Three-index conditions on a few orbitals: chlorine dioxide (ClO₂), (13e, 9o)

The model geometry is C2v, with these bond lengths in Å: each Cl–O 1.50. Angle: O1–Cl–O2 118°. H is the Coulomb Hamiltonian of 13 electrons in the 9 natural orbitals of a ²B₁ CASSCF/cc-pVDZ solution, with 10 inner orbitals (6 a₁, 1 b₁, 3 b₂) kept full. This finite model is defined by its integrals in double precision, and its lower bounds say nothing about the continuum.

Orbitals (C2v labels; main atomic weights):
1 (b₁): π(Cl–O); Cl 3p 69%, O 2p 30%
2 (a₁): in-plane π(Cl–O); O 2p 59%, Cl 3p 26%
3 (b₂): σ(Cl–O); O 2p 68%, Cl 3p 30%
4 (a₁): in-plane π*(Cl–O); O 2p 71%, Cl 3p 22%
5 (a₂): nonbonding π; O 2p 98%
6 (b₂): nonbonding; O 2p 90%
7 (b₁): π*(Cl–O); O 2p 69%, Cl 3p 30%
8 (a₁): σ*(Cl–O); O 2p 47%, Cl 3p 30%
9 (b₂): σ*(Cl–O); Cl 3p 51%, O 2p 36%

The determinant Φ with occupations |222222100⟩ and unpaired spins up lies at −608.9338 hartree. E is H's lowest doublet eigenvalue, in millihartree (mEh) from there, and −E will be called the correlation energy. On which orbitals must T1 and T2′ be imposed to mend the DQG lower bound?

Energy bounds are rounded outwards (lower ones down, upper ones up). The gaps and percentages that follow come from the printed numbers.

⟨H⟩ is linear in the one- and two-electron density matrices (the moments), so its minimum under conditions that every state obeys is a lower bound, here certified in interval arithmetic. The minimizing moments are called the optimum. With annihilators a, occupations n = a†a and their total N, ⟨B†B⟩ ≥ 0 for any linear combination B of monomials aa (D), a†a† (Q) or a†a (G). For aaa (T1) or a†aa (T2), the three-electron terms cancel in ⟨B†B + BB†⟩ ≥ 0. T2′ is ⟨B†B + CC†⟩ ≥ 0, where C is of type a†aa and B adds single annihilators to it. With S_z = S = 1/2, the sum rules are ⟨X(N↑ − 7)⟩ = ⟨X(N↓ − 6)⟩ = ⟨XS₊⟩ = 0 for X = 1 or a†a.

Full CI (473 ²B₁ functions) gives a state Ψ with the leading weights |222222100⟩ 0.909, |222211210⟩ 0.028, |222112201⟩ 0.015, |222121111⟩ 0.0093, |222220120⟩ 0.0074, |222022102⟩ 0.0036 and occupations 1.991, 1.984, 1.984, 1.959, 1.951, 1.940, 1.057, 0.079, 0.056. Ψ proves E ≤ −132.583 and is numerically exact, so a lower bound's gap to that is its own slack. DQG gives E ≥ −141.66 in 3.1 s, a gap of 9.077 mEh, or 6.8% of the correlation energy.

Restricted to k orbitals, T1 and T2′ are matrices with one row for each operator, or C(2k,3) + 2k C(2k,2) + 2k rows. The DQG optimum, with (uncertified) occupations 1.989, 1.980, 1.978, 1.951, 1.945, 1.932, 1.073, 0.090, 0.063, violates them by over 10⁻⁵ on 1 of the 36 pairs, 12 of the 84 triples and 54 of the 126 quadruples of orbitals. An eigenvalue is the least value of a condition's mean square over B with coefficients of norm 1. Each line below adds the conditions on one of the most violated sets to DQG, or on all sets of a size at once, as separate matrices.
orbitals | rows | lowest eigenvalue | E ≥ | DQG gap closed
{1,7} | 32 | −0.00007 | −141.66 | 0%
{6,8,9} | 116 | −0.00055 | −141.66 | 0%
{2,6,8} | 116 | −0.00039 | −141.66 | 0%
{1,3,7} | 116 | −0.00021 | −141.66 | 0%
{3,4,8,9} | 288 | −0.0032 | −141.49 | 1.9%
{4,6,8,9} | 288 | −0.0027 | −141.58 | 0.9%
{2,6,8,9} | 288 | −0.0026 | −141.55 | 1.2%
{2,3,8,9} | 288 | −0.0012 | −141.65 | 0.1%
all pairs | 1152 | – | −141.66 | 0%

Now grow the best of those quadruples, 3 [σ(Cl–O)], 4 [in-plane π*(Cl–O)] and 8, 9 [σ*(Cl–O)], by adding each time the orbital that exposes the lowest eigenvalue. The DQG optimum violates T2′ on the set. Take B₁ = a†₄↑a₄↓a₃↓, B₂ = a†₉↑a₉↓a₃↓ and B₃ = a†₈↑a₉↓a₄↓ (braces are anticommutators).
rounded mean of | Ψ | DQG
{B₁†, B₁} = n₃↓(1−n₄↑)n₄↓ + (1−n₃↓)n₄↑(1−n₄↓) = n₄↑ − n₃↓n₄↑ + n₃↓n₄↓ − n₄↑n₄↓ | 0.01562 | 0.01753
{B₂†, B₂} = n₃↓(1−n₉↑)n₉↓ + (1−n₃↓)n₉↑(1−n₉↓) | 0.01346 | 0.01143
{B₃†, B₃} = n₄↓(1−n₈↑)n₉↓ + (1−n₄↓)n₈↑(1−n₉↓) | 0.00779 | 0.00325
{B₁†, B₂} = [n₃↓ + (1−n₃↓)]a†₄↓a†₉↑a₉↓a₄↑ = a†₄↓a†₉↑a₉↓a₄↑ | −0.01265 | −0.01316
{B₁†, B₃} = −[n₄↓ + (1−n₄↓)]a†₃↓a†₈↑a₉↓a₄↑ = −a†₃↓a†₈↑a₉↓a₄↑ | 0.00149 | 0.00221
{B₂†, B₃} = −[n₉↓ + (1−n₉↓)]a†₃↓a†₈↑a₉↑a₄↓ = −a†₃↓a†₈↑a₉↑a₄↓ | 0.00130 | 0.00152
For B = B₁ + B₂ − B₃, the last column gives ⟨B†B + BB†⟩ = 0.01753 + 0.01143 + 0.00325 − 2×0.01316 − 2×0.00221 − 2×0.00152 = −0.00157, against 0.00599 in Ψ. With 288 rows on {3,4,8,9} (3.0 s), E ≥ −141.49: 1.9% of the DQG gap is closed.

Adding orbital 1, 2, 5, 6 or 7 would expose an eigenvalue of −0.00038, −0.0021, −0.00068, −0.0036 or −0.00054, so 6 [nonbonding] is next. The previous optimum violates T1 on the enlarged set. Take B₁ = a₉↓a₆↓a₄↓ and B₂ = a₉↓a₄↓a₃↓.
rounded mean of | Ψ | optimum
{B₁†, B₁} = n₄↓n₆↓n₉↓ + (1−n₄↓)(1−n₆↓)(1−n₉↓) = 1 − n₄↓ − n₆↓ − n₉↓ + n₄↓n₆↓ + n₄↓n₉↓ + n₆↓n₉↓ | 0.0072 | 0.0057
{B₂†, B₂} = n₃↓n₄↓n₉↓ + (1−n₃↓)(1−n₄↓)(1−n₉↓) | 0.0020 | 0.0008
{B₁†, B₂} = −[n₄↓n₉↓ − (1−n₄↓)(1−n₉↓)]a†₆↓a₃↓ = (1 − n₄↓ − n₉↓)a†₆↓a₃↓ | 0.0024 | 0.0032
In the last column the cross term's size exceeds the Cauchy–Schwarz limit √(0.0057×0.0008) = 0.0021. For B = B₁ − 2B₂, ⟨B†B + BB†⟩ = 0.0057 + 4×0.0008 − 4×0.0032 = −0.0039, against 0.0056 in Ψ.
The previous optimum violates T2′ on the enlarged set. Take B₁ = a†₆↓a₈↑a₄↑ and B₂ = a†₈↓a₉↑a₈↑.
rounded mean of | Ψ | optimum
{B₁†, B₁} = n₄↑(1−n₆↓)n₈↑ + (1−n₄↑)n₆↓(1−n₈↑) = n₆↓ − n₄↑n₆↓ + n₄↑n₈↑ − n₆↓n₈↑ | 0.0225 | 0.0275
{B₂†, B₂} = n₈↑(1−n₈↓)n₉↑ + (1−n₈↑)n₈↓(1−n₉↑) | 0.0195 | 0.0124
{B₁†, B₂} = −[n₈↑ + (1−n₈↑)]a†₄↑a†₈↓a₉↑a₆↓ = −a†₄↑a†₈↓a₉↑a₆↓ | 0.0172 | 0.0193
In the last column the cross term's size exceeds the Cauchy–Schwarz limit √(0.0275×0.0124) = 0.0185. For B = 2B₁ − 3B₂, ⟨B†B + BB†⟩ = 4×0.0275 + 9×0.0124 − 12×0.0193 = −0.0100, against 0.0591 in Ψ. With 580 rows on {3,4,6,8,9} (11 s), E ≥ −140.80: 9.5% of the DQG gap is closed.

Adding orbital 1, 2, 5 or 7 would expose an eigenvalue of −0.00052, −0.0051, −0.0014 or −0.00097, so 2 [in-plane π(Cl–O)] is next. The previous optimum violates T1 on the enlarged set. Take B₁ = a₈↓a₆↓a₄↓ and B₂ = a₈↓a₆↓a₂↓.
rounded mean of | Ψ | optimum
{B₁†, B₁} = n₄↓n₆↓n₈↓ + (1−n₄↓)(1−n₆↓)(1−n₈↓) = 1 − n₄↓ − n₆↓ − n₈↓ + n₄↓n₆↓ + n₄↓n₈↓ + n₆↓n₈↓ | 0.0074 | 0.0053
{B₂†, B₂} = n₂↓n₆↓n₈↓ + (1−n₂↓)(1−n₆↓)(1−n₈↓) | 0.0031 | 0.0013
{B₁†, B₂} = [n₆↓n₈↓ − (1−n₆↓)(1−n₈↓)]a†₄↓a₂↓ = −(1 − n₆↓ − n₈↓)a†₄↓a₂↓ | 0.0028 | 0.0031
In the last column the cross term's size exceeds the Cauchy–Schwarz limit √(0.0053×0.0013) = 0.0026. For B = B₁ − 2B₂, ⟨B†B + BB†⟩ = 0.0053 + 4×0.0013 − 4×0.0031 = −0.0019, against 0.0086 in Ψ.
The previous optimum violates T2′ on the enlarged set. Take B₁ = a†₄↑a₉↑a₂↓, B₂ = a†₂↑a₈↓a₃↑ and B₃ = a†₂↑a₉↑a₂↓, with {B₁†, B₂} = 0.
rounded mean of | Ψ | optimum
{B₁†, B₁} = n₂↓(1−n₄↑)n₉↑ + (1−n₂↓)n₄↑(1−n₉↑) = n₄↑ − n₂↓n₄↑ + n₂↓n₉↑ − n₄↑n₉↑ | 0.02458 | 0.02597
{B₂†, B₂} = (1−n₂↑)n₃↑n₈↓ + n₂↑(1−n₃↑)(1−n₈↓) | 0.01001 | 0.01191
{B₃†, B₃} = (1−n₂↑)n₂↓n₉↑ + n₂↑(1−n₂↓)(1−n₉↑) | 0.00467 | 0.00318
{B₁†, B₃} = −[n₂↓n₉↑ − (1−n₂↓)(1−n₉↑)]a†₂↑a₄↑ = (1 − n₂↓ − n₉↑)a†₂↑a₄↑ | 0.00357 | 0.00516
{B₂†, B₃} = [(1−n₂↑) + n₂↑]a†₃↑a†₈↓a₉↑a₂↓ = a†₃↑a†₈↓a₉↑a₂↓ | 0.00492 | 0.00572
For B = B₁ + 2B₂ − 4B₃, the last column gives ⟨B†B + BB†⟩ = 0.02597 + 4×0.01191 + 16×0.00318 − 8×0.00516 − 16×0.00572 = −0.00831, against 0.03206 in Ψ. With 1,024 rows on {2,3,4,6,8,9} (14 s), E ≥ −139.06: 29% of the DQG gap is closed.

Adding orbital 1, 5 or 7 would expose an eigenvalue of −0.00056, −0.0014 or −0.0011, so 5 [nonbonding π] is next. The previous optimum violates T2′ on the enlarged set. Take B₁ = a†₅↓a₆↑a₂↑, B₂ = a†₅↓a₈↑a₃↑, B₃ = a†₆↓a₈↑a₅↑ and B₄ = a†₅↓a₈↑a₆↑, with {B₁†, B₃} = 0.
rounded mean of | Ψ | optimum
{B₁†, B₁} = n₂↑(1−n₅↓)n₆↑ + (1−n₂↑)n₅↓(1−n₆↑) = n₅↓ − n₂↑n₅↓ + n₂↑n₆↑ − n₅↓n₆↑ | 0.02917 | 0.03090
{B₂†, B₂} = n₃↑(1−n₅↓)n₈↑ + (1−n₃↑)n₅↓(1−n₈↑) | 0.02497 | 0.02523
{B₃†, B₃} = n₅↑(1−n₆↓)n₈↑ + (1−n₅↑)n₆↓(1−n₈↑) | 0.01028 | 0.01160
{B₄†, B₄} = (1−n₅↓)n₆↑n₈↑ + n₅↓(1−n₆↑)(1−n₈↑) | 0.00288 | 0.00234
{B₁†, B₂} = [(1−n₅↓) + n₅↓]a†₂↑a†₆↑a₈↑a₃↑ = a†₂↑a†₆↑a₈↑a₃↑ | 0.00020 | 0.00003
{B₁†, B₄} = −[(1−n₅↓)n₆↑ − n₅↓(1−n₆↑)]a†₂↑a₈↑ = (n₅↓ − n₆↑)a†₂↑a₈↑ | −0.00499 | −0.00577
{B₂†, B₃} = −[n₈↑ + (1−n₈↑)]a†₃↑a†₆↓a₅↓a₅↑ = −a†₃↑a†₆↓a₅↓a₅↑ | −0.00005 | −0.00014
{B₂†, B₄} = [(1−n₅↓)n₈↑ − n₅↓(1−n₈↑)]a†₃↑a₆↑ = −(n₅↓ − n₈↑)a†₃↑a₆↑ | 0.00454 | 0.00572
{B₃†, B₄} = −[n₈↑ + (1−n₈↑)]a†₅↑a†₅↓a₆↓a₆↑ = −a†₅↑a†₅↓a₆↓a₆↑ | −0.00151 | −0.00267
For B = B₁ − B₂ + B₃ + 4B₄, the last column gives ⟨B†B + BB†⟩ = 0.03090 + 0.02523 + 0.01160 + 16×0.00234 − 2×0.00003 − 8×0.00577 + 2×0.00014 − 8×0.00572 − 8×0.00267 = −0.00789, against 0.02188 in Ψ. With 1,652 rows on {2,3,4,5,6,8,9} (5.1 s), E ≥ −138.60: 34% of the DQG gap is closed.

Adding orbital 1 or 7 would expose an eigenvalue of −0.0017 or −0.0045, so 7 [π*(Cl–O)] is next. With 2,496 rows on {2,3,4,5,6,7,8,9} (10 s), E ≥ −137.02: 51% of the DQG gap is closed.

Orbital 1 [π(Cl–O)] comes last. With 3,588 rows on {1,2,3,4,5,6,7,8,9} (25 s), E ≥ −133.559: 89% of the DQG gap is closed, and 0.976 mEh (0.74% of the correlation energy) is left.

So 8 of the 9 orbitals, with 70% of the rows, bring 57% of what all 9 gain.